Exact dimer ground states of a spin-(1, 1, ½, ½) chain with two dimers per cell

Each cell n ∈ ℤ has spins aₙ, bₙ, cₙ and dₙ of lengths 1, 1, ½ and ½ (ħ = 1), in that order. With Tₙ = aₙ + bₙ and Uₙ = cₙ + dₙ,

H = D + λV, D = Σₙ [0.5 Tₙ² + Uₙ²], V = Σₙ [bₙ·Uₙ + aₙ₊₁·Uₙ].

Singlets on these dimers have energy 0. Bracket the range −λ₋ ≤ λ ≤ λ₊ in which no state is lower.

Bounds are rounded outwards (lower ones down, upper ones up), but values after ≈ are rounded to the nearest. Percentages come from the printed bounds.

If C is a spin, or a sum of spins, outside a dimer of total spin T, and has length at most ℓ, then −r T²/2 ≤ C·T ≤ ℓ T²/2, with r = 1 for ℓ = ½ and ℓ + 1 otherwise, the triplet being the worst case. H ≥ 0 as long as each dimer's term in D pays for its terms in λV.

For λ > 0, the terms of V, grouped by dimer, obey (bₙ + aₙ₊₁)·Uₙ ≥ −3 Uₙ²/2, so λ₊ ≥ 2/3. H is also the sum of the translates of

0.25 T₁² + 0.25 T₂² + U₁² + λ[b₁·U₁ + a₂·U₁],

which on a₁…b₂ first turns negative at |λ| = 0.9854 for total spin 0, 0.8918 for 1, 1.1633 for 2 and 1.5517 for 3 (and no sooner for any other), so λ₊ ≥ 0.891.

Any state with ⟨λV⟩ < 0 wins once |λ| > ⟨D⟩/|⟨V⟩|. Trial states that gained little or nothing are left out. As a product state that repeats every two cells, couple b₁ + a₂ (spin 2) with c₁ to total spin 3/2, pointing down, so that, for example, ⟨b₁·c₁⟩ = −3/4, ⟨bᶻ₁⟩ = −9/10 and ⟨cᶻ₁⟩ = 3/10; likewise b₂ + a₃ with c₂, pointing up; point d₁ up and d₂ down. Per cell this has ⟨D⟩ = 299/100 and ⟨V⟩ = −12/5, so λ₊ ≤ 299/240 ≈ 1.2458. The best state of a finite run, with singlets elsewhere, gives λ₊ ≤ 1.0639 on a₁…b₂ (total spin 1). Matrix-product states of bond dimension χ give λ₊ ≤ 2.6856/2.7987 ≤ 0.9596 (χ = 4), 2.5916/2.7911 ≤ 0.9286 (χ = 8) and 2.5837/2.7873 ≤ 0.927 (χ = 16). Sharing each term among its copies in a cluster, equally or optimally, gives these lower bounds on λ₊:

best cluster tried of each length | equal shares | optimized | short of 0.927 by | time
a₁…a₂ | 0.775 | 0.775 | 16% | 0.03 s
a₁…b₂ | 0.891 | 0.891 | 3.9% | 0.04 s
a₁…c₂ | 0.891 | 0.891 | 3.9% | 0.06 s
a₁…d₂ | 0.689 | 0.891 | 3.9% | 0.2 s
a₁…a₃ | 0.775 | 0.909 | 1.9% | 1 s
c₁…d₃ | 0.807 | 0.910 | 1.8% | 3 s

So 0.91 ≤ λ₊ ≤ 0.927. The lower bound comes from the row c₁…d₃, and the upper from the state with χ = 16, by separate certificates that are not printed.

For λ < 0, the terms of −V, grouped by dimer, obey −(bₙ + aₙ₊₁)·Uₙ ≥ −2 Uₙ²/2, so λ₋ ≥ 1. H is also the sum of the translates of

0.25 T₁² + 0.25 T₂² + U₁² + λ[b₁·U₁ + a₂·U₁],

which on a₁…b₂ first turns negative at |λ| = 1.2458 for total spin 1, 1.4379 for 2, 1.7078 for 3 and 2.0733 for 4 (and no sooner for any other), so λ₋ ≥ 1.245.

As a product state that repeats every two cells, point a₁, b₂, c₂, d₂ up and b₁, c₁, d₁, a₂ down. Per cell this has ⟨D⟩ = 3 and ⟨V⟩ = 2, so λ₋ ≤ 3/2. Finite runs give λ₋ ≤ 1.4239 on a₁…b₂ (total spin 1). Matrix-product states give λ₋ ≤ 2.5118/1.9093 ≤ 1.3156 (χ = 4), 2.4413/1.8747 ≤ 1.3023 (χ = 8) and 2.4353/1.8744 ≤ 1.2993 (χ = 16). Clusters give these lower bounds on λ₋:

best cluster tried of each length | equal shares | optimized | short of 1.2993 by | time
a₁…a₂ | 1.213 | 1.213 | 6.6% | 0.02 s
a₁…b₂ | 1.245 | 1.245 | 4.2% | 0.03 s
a₁…c₂ | 1.245 | 1.245 | 4.2% | 0.05 s
a₁…d₂ | 0.939 | 1.245 | 4.2% | 0.1 s
a₁…a₃ | 1.213 | 1.263 | 2.8% | 1 s
c₁…d₃ | 1.049 | 1.274 | 1.9% | 3 s

So 1.274 ≤ λ₋ ≤ 1.2993. The lower bound comes from the row c₁…d₃, and the upper from the state with χ = 16, by separate certificates that are not printed.